An electron and a repulsive charge in a disc with a magnetic field: hypervirial bounds

In effective atomic units, H = ½(−i∇ + A)² + 1/r acts in the 2D continuum region r < 1.5, with ψ = 0 at r = 1.5. The vector potential A_φ = r describes a uniform field B = 2. States go as e^(imφ). Use moments of the density to locate E, the second level with m = 0, and its force on the wall at r = R = 1.5, meaning −∂E/∂R at fixed potential. Levels are counted within that sector.

Bounds, including intermediate ones, are rounded outwards (lower ones down, upper ones up). Gaps come from the printed numbers.

Here ½(m/r + A_φ)² = ½r². With r = 1.5x and e = 4.5E, u = √r × (radial function) obeys −u″ + Qu = eu, where Q = −(1/4)/x² + 3/x + (81/16)x². Let ∫u² dx = 1 and w = u′(1)². For g(0) = 0, the commutator with g∂ + ∂g gives ⟨Dg⟩ = g(1)w, where Dg = ½g‴ + 2(e − Q)g′ − Q′g. So
  g = x: w = 2e − 3⟨1/x⟩ − (81/4)⟨x²⟩
  g = x²: w = 4e⟨x⟩ + ½⟨1/x⟩ − 9 − (243/8)⟨x³⟩
  g = x³: w = 6e⟨x²⟩ + 4 − 15⟨x⟩ − (81/2)⟨x⁴⟩
  g = x⁴: w = 8e⟨x³⟩ + (27/2)⟨x⟩ − 21⟨x²⟩ − (405/8)⟨x⁵⟩
  g = x⁵: w = 10e⟨x⁴⟩ + 32⟨x²⟩ − 27⟨x³⟩ − (243/4)⟨x⁶⟩
  g = x⁶: w = 12e⟨x⁵⟩ + (125/2)⟨x³⟩ − 33⟨x⁴⟩ − (567/8)⟨x⁷⟩
  g = x⁷: w = 14e⟨x⁶⟩ + 108⟨x⁴⟩ − 39⟨x⁵⟩ − 81⟨x⁸⟩
  g = x⁸: w = 16e⟨x⁷⟩ + (343/2)⟨x⁵⟩ − 45⟨x⁶⟩ − (729/8)⟨x⁹⟩
If Dg > 0 inside and g(1) ≤ 0, the two sides have opposite signs, so no level has that e. Dg is linear in e, so checking two energies excludes all between. The windows below are placed knowing the levels, from local-energy bounds.

g = −x − 3x² + 91x⁴ − 223x⁵ + 193x⁶ − 57x⁷ has g(1) = 0 and
  x·Dg = e(−2x − 12x² + 728x⁴ − 2230x⁵ + 2316x⁶ − 798x⁷) + 3/2 + 27x + (2457/2)x² − (36107/4)x³ + (145397/8)x⁴ − 12525x⁵ − (19071/8)x⁶ + (54189/4)x⁷ − (109431/8)x⁸ + 4617x⁹.
At e = 23 that is 3/2 − 19x + (1905/2)x² − (36107/4)x³ + (279349/8)x⁴ − 63815x⁵ + (407073/8)x⁶ − (19227/4)x⁷ − (109431/8)x⁸ + 4617x⁹, which stays above 0.8 on 0 < x < 1, coming closest near x = 0.31.
At e = 29 that is 3/2 − 31x + (1761/2)x² − (36107/4)x³ + (314293/8)x⁴ − 77195x⁵ + (518241/8)x⁶ − (38379/4)x⁷ − (109431/8)x⁸ + 4617x⁹, which stays above 0.43 on 0 < x < 1, coming closest near x = 0.21.
This excludes 23 ≤ e ≤ 29.

g = −x − 19x³ + 189x⁴ − 521x⁵ + 636x⁶ − 364x⁷ + 80x⁸ has g(1) = 0 and
  x·Dg = e(−2x − 114x³ + 1512x⁴ − 5210x⁵ + 7632x⁶ − 5096x⁷ + 1280x⁸) + 3 − 76x + (5673/2)x² − (82483/4)x³ + 53817x⁴ − (119061/2)x⁵ + (146783/8)x⁶ + (112203/4)x⁷ − (90153/2)x⁸ + 29484x⁹ − 7290x¹⁰.
At e = 31 that is 3 − 138x + (5673/2)x² − (96619/4)x³ + 100689x⁴ − (442081/2)x⁵ + (2039519/8)x⁶ − (519701/4)x⁷ − (10793/2)x⁸ + 29484x⁹ − 7290x¹⁰, which stays above 0.15 on 0 < x < 1, coming closest near x = 0.25.
At e = 33 that is 3 − 142x + (5673/2)x² − (97531/4)x³ + 103713x⁴ − (462921/2)x⁵ + (2161631/8)x⁶ − (560469/4)x⁷ − (5673/2)x⁸ + 29484x⁹ − 7290x¹⁰, which stays above 0.23 on 0 < x < 1, coming closest near x = 0.23.
This excludes 31 ≤ e ≤ 33.

Local-energy bounds show that the second level is the only one between e = 33 and 67, with the next Δ ≈ 46.2 higher. For each degree of g, linear programs extend chains of excluded windows inwards from those two values until the steps become small, each aimed part of the way to the known level and checked exactly. On what is left, any g with g(1) = 1 puts w between the extremes of Dg.
degree | new windows | e ≥ | e ≤ | gap/Δ | w ≥ | w ≤ | seconds
4 | 0 | 33 | 67 | 0.74 | – | – | 0.03
6 | 0 | 33 | 67 | 0.74 | – | – | 0.06
8 | 2 | 34 | 67 | 0.71 | – | – | 0.08
10 | 5 | 40 | 67 | 0.58 | – | – | 0.2
12 | 22 | 42.6 | 45.9 | 0.071 | 66.2 | 75.5 | 0.6
14 | 16 | 43.3 | 45.1 | 0.039 | 68.6 | 73.5 | 0.7
16 | 16 | 43.5 | 44.8 | 0.028 | 69.3 | 72.7 | 0.9
The best of these give 9.66 ≤ E ≤ 9.96, and the force w/(2R³) = w/6.75 lies between 10.26 and 10.78.

The eigenfunction has e ≈ 44.12, ⟨1/x⟩ ≈ 3.713, ⟨x⟩ ≈ 0.4801 and ⟨x²⟩ ≈ 0.3054 (uncertified), so the first relation reads w ≈ 88.24 − 11.14 − 6.18 ≈ 70.9.